Effective mass along ∇z from the ground state's density, in a rhombohedral lattice with space group R3̄m

In the infinite continuum, H = −∇² + (∇²√ρ)/√ρ has ground state √ρ, where

ρ = 1 − 0.35 C₁ + 0.3 C₂
C₁ = cos(x + z) + cos(y − z) + cos(x − y − z)
C₂ = cos 3z

The coordinates are the phases of the reciprocal basis vectors, in which ∇² = ∂x² + ∂x∂y + ∂y² + 0.25∂z². For small k along ∇z the lowest band is φ|k|². Bound φ = m/m*, which is also a mean-field condensate's superfluid fraction at this density.

Bounds are rounded outwards (lower ones down, upper ones up). Percentages come from the printed numbers.

For periodic u, the state √ρ exp(iκ(z + u)) has energy κ²J, where J = ⟨ρ|∇(z + u)|²⟩ is a mean over the cell. The best u is exact to order κ², so φ = min J/0.25. Subdividing the cell proves 0.04 ≤ ρ ≤ 1.96, so φ ≥ 0.04. By Cauchy–Schwarz, any conserved current also gives a lower bound. A uniform one gives φ ≥ 1/⟨1/ρ⟩ ≥ 0.66, and straight streamlines (Leggett) the mean of each line's harmonic mean, φ ≥ 0.73. At fixed z, ρ averages to 1 + 0.3 cos 3z, so the best u(z) gives the harmonic mean of that, φ ≤ 0.954.

Any u has a residual r = ∇·ρ∇(z + u), and correcting it would lower J by exactly ⟨r (−∇·ρ∇)⁻¹ r⟩. Replacing ρ there by its extremes puts the minimum between J − R/0.04 and J − R/1.96, where R = ⟨r (−∇²)⁻¹ r⟩. These six waves are needed, with −∇²f = tf:

wave | t | mean square
f₁ = sin(x + z) − sin(y − z) − sin(x − y − z) | 1.25 | 3/2
f₂ = sin 3z | 2.25 | 1/2
f₃ = sin(x − 2z) − sin(y + 2z) − sin(x − y + 2z) | 2 | 3/2
f₄ = sin(2x + 2z) − sin(2y − 2z) − sin(2x − 2y − 2z) | 5 | 3/2
f₅ = sin(x + 4z) − sin(y − 4z) − sin(x − y − 4z) | 5 | 3/2
f₆ = sin 6z | 9 | 1/2

∇z·∇C₁ = −0.25 f₁ and ∇z·∇C₂ = −0.75 f₂. So u = 0 has r = 0.0875 f₁ − 0.225 f₂ and R = 0.0875²×(3/2)/1.25 + 0.225²×(1/2)/2.25 ≈ 0.02044, giving −1.044 ≤ φ ≤ 0.959, which gains nothing from below. Next vary u in f₁ and f₂.

−∇·(C₁∇f₁) = −f₃ + (5/4) f₄
−∇·(C₂∇f₁) = (1/4) f₃ + f₅
−∇·(C₁∇f₂) = −(3/4) f₃ + (3/2) f₅
−∇·(C₂∇f₂) = (9/4) f₆

With coefficients c₁ and c₂, J = 0.25 − 0.2625 c₁ + 0.225 c₂ + 1.875 c₁² + 1.125 c₂². Near its minimum, u = 0.07 f₁ − 0.1 f₂ has J ≈ 0.230 and
r = −0.0035 f₃ + 0.030625 f₄ − 0.0735 f₅ + 0.0675 f₆.
Then R ≈ 0.002164 (74.9% from f₅, 13.0% from f₄, 11.7% from f₆ and the rest from f₃), so 0.70 ≤ φ ≤ 0.92. The best u has the symmetry of ∇z·∇ρ, and all such waves up to a cutoff give:

symmetrized waves in u | J/0.25 ≤ | φ ≥ | φ ≤ | width/(1 − φ) | time
3 with t ≤ 2.25 | 0.92 | 0.70 | 0.92 | 233% | 6 ms
7 with t ≤ 5.25 | 0.910 | 0.838 | 0.909 | 75% | 1 ms
17 with t ≤ 11.25 | 0.908 | 0.886 | 0.907 | 22% | 1 ms
39 with t ≤ 21 | 0.9060 | 0.9028 | 0.9059 | 3.3% | 6 ms
87 with t ≤ 39 | 0.90572 | 0.90538 | 0.90571 | 0.35% | 8 ms
193 with t ≤ 68.25 | 0.905687 | 0.905641 | 0.905686 | 0.048% | 9 ms
429 with t ≤ 121.25 | 0.9056814 | 0.9056780 | 0.9056813 | 0.0035% | 26 ms
753 with t ≤ 181.25 | 0.90568100 | 0.90568061 | 0.90568099 | 0.00040% | 0.1 s

So 1.10414153 ≤ m*/m ≤ 1.10414200. Second order in ρ − 1 gives 1 − 0.02044/0.25, which is provably too high, by about 13% of 1 − φ. Along ∇x, φ lies in [0.9156, 0.9157], so that direction is lighter.

Changing the modulation gives:

ρ | second order | certified φ
1 − 0.175 C₁ + 0.15 C₂ | 0.9796 | [0.9789, 0.9790]
1 + 0.3 C₂ | 0.9550 | [0.9539, 0.9540]